The scattering parameter of the finite-range potential (1 − √r)²/r in the d wave, bounded by its Born series

In the continuum in three dimensions, H = −∇² + g v(r) (ħ = 1, mass ½), with v(r) = (1 − √r)²/r for r < 1 and v = 0 beyond. At zero energy and ℓ = 2 the radial function R approaches r² − a/r³. How tightly do N Born terms confine a at g = −119 and g = 200, and what changes with ℓ = 3?

Bounds are rounded outwards (lower ones down, upper ones up), as is the limit on the eigenvalues x, but coefficients in formulas go to the nearest. Percentages, except shares of μ, come from the printed numbers.

Expand R/r² = Σ(−g)ⁿfₙ from the free solution f₀ = 1. Later orders are bounded and solve −fₙ₊₁″ − 6fₙ₊₁′/r = v fₙ with fₙ₊₁′(1) = −5fₙ₊₁(1). Then a = m₀g − m₁g² + m₂g³ − …, with mₙ = fₙ₊₁(1).

v f₀ = 1/r − 2/√r + 1
f₁ = 1/30 − r/6 + 8r^(3/2)/39 − r²/14
m₀ = 1/2730 ≈ 0.0003663004
v f₁ = 1/(30r) − 1/(15√r) − 2/15 + 7√r/13 − 59r/91 + 95r^(3/2)/273 − r²/14
f₂ = 701/1146600 − r/180 + 4r^(3/2)/585 + r²/105 − 28r^(5/2)/975 + 59r³/2184 − 380r^(7/2)/32487 + r⁴/504
m₁ = 1/928200 ≈ 1.077354×10⁻⁶
m₂ ≈ 5.285944×10⁻⁹, m₃ ≈ 3.206602×10⁻¹¹, m₄ ≈ 2.159608×10⁻¹³, m₅ ≈ 1.538741×10⁻¹⁵, m₆ ≈ 1.132027×10⁻¹⁷

These are moments of a positive measure μ on the eigenvalues x of the Birman–Schwinger kernel K = √v (−∇²)⁻¹ √v, and a = ∫ g dμ/(1 + gx). Here Tr K = 1/30 ≈ 0.033333 and Tr K⁴ ≈ 4.3224×10⁻⁹, which exceeds each x⁴, so 0 < x < 1/123. For g > −123, Jensen's inequality for dμ shows that (g/2730)/(1 + g/340) is below a for repulsion and above it for attraction. For x dμ it gives a ≤ g/2730 − (g²/928200)/(1 + 0.00490641g). For (1 − 123x)dμ, whose mean is (m₁ − 123m₂)/(m₀ − 123m₁) ≈ 0.00182724, it gives a ≥ 0.000301562g/(1 + 0.00182724g) + 0.0000647383g/(1 + g/123). With m₀m₂ − m₁² ≈ 7.7555×10⁻¹³, m₀m₃ − m₁m₂ ≈ 6.0510×10⁻¹⁵ and m₁m₃ − m₂² ≈ 6.6052×10⁻¹⁸, the two-point Gauss rule sharpens the first formula to (g/2730 + 1.78057×10⁻⁶ g²)/(1 + 0.00780214g + 8.51684×10⁻⁶ g²). Decimals are shown rounded, while these formulas, the Born sums and the bounds use unrounded ones. The tables use such rules for N moments, fixing nodes at the ends of the range as needed (Radau, Lobatto), and gaps are relative to a as found by direct integration.

At g = −119 the sector has no bound state, since 119 < 123:
N | Born sum | lower | upper | gap
1 | −0.04359 | −1.35 | −0.043 | 1020%
2 | −0.05885 | −0.513 | −0.067 | 348%
3 | −0.06775 | −0.283 | −0.080 | 159%
4 | −0.07418 | −0.226 | −0.095 | 102%
5 | −0.07934 | −0.196 | −0.108 | 69%
6 | −0.08371 | −0.181 | −0.1200 | 48%
7 | −0.08753 | −0.166 | −0.1253 | 32%
Direct integration (uncertified) gives −0.1280, so the four-term sum misses by 42% and the Gauss rule by 26%.

At g = 200 the series diverges, its radius being below m₂/m₃ ≈ 164.8:
N | Born sum | lower | upper | gap
1 | 0.07326 | 0.0278 | 0.0733 | 91%
2 | 0.03017 | 0.0461 | 0.0569 | 22%
3 | 0.07245 | 0.04910 | 0.0516 | 5.0%
4 | 0.02115 | 0.04980 | 0.05036 | 1.1%
5 | 0.09026 | 0.050003 | 0.050134 | 0.26%
6 | −0.008224 | 0.050047 | 0.050078 | 0.062%
7 | 0.1367 | 0.0500552 | 0.0500620 | 0.014%
Direct integration (uncertified) gives 0.0500592, so the upper bound has 54% of the slack at N = 4.

With ℓ = 3, R approaches r³ − a/r⁴, R/r³ = Σ(−g)ⁿfₙ, f₀ = 1 and −fₙ₊₁″ − 8fₙ₊₁′/r = v fₙ with fₙ₊₁′(1) = −7fₙ₊₁(1):
v f₀ = 1/r − 2/√r + 1
f₁ = 1/42 − r/8 + 8r^(3/2)/51 − r²/18
m₀ = 1/8568 ≈ 0.0001167134
v f₁ = 1/(42r) − 1/(21√r) − 17/168 + 83√r/204 − 605r/1224 + 41r^(3/2)/153 − r²/18
f₂ = 547/1799280 − r/336 + 4r^(3/2)/1071 + 17r²/3024 − 83r^(5/2)/4845 + 121r³/7344 − 164r^(7/2)/22491 + r⁴/792
m₁ = 5/37604952 ≈ 1.329612×10⁻⁷
m₂ ≈ 2.825139×10⁻¹⁰, m₃ ≈ 7.963850×10⁻¹³
Now Tr K = 1/42 ≈ 0.023810 and Tr K³ = 4307/34746975648 ≈ 1.2395×10⁻⁷, so 0 < x < 1/200. For g > −200, 0.000108538g/(1 + 0.000848397g) + (8.17564×10⁻⁶ g)/(1 + g/200) ≤ a ≤ g/8568 − (5g²/37604952)/(1 + 0.00212478g). At g = −119 that is −0.01677 ≤ a ≤ −0.01640, around the integrated −0.016519, a gap of 2.2% instead of 159%. The Gauss rule (g/8568 + 2.89689×10⁻⁷ g²)/(1 + 0.00362127g + 1.70482×10⁻⁶ g²) gives a ≤ −0.016497. Numerically, the largest x is 1/236.9 instead of 1/129.5, and its share of μ 4.2% instead of 13%.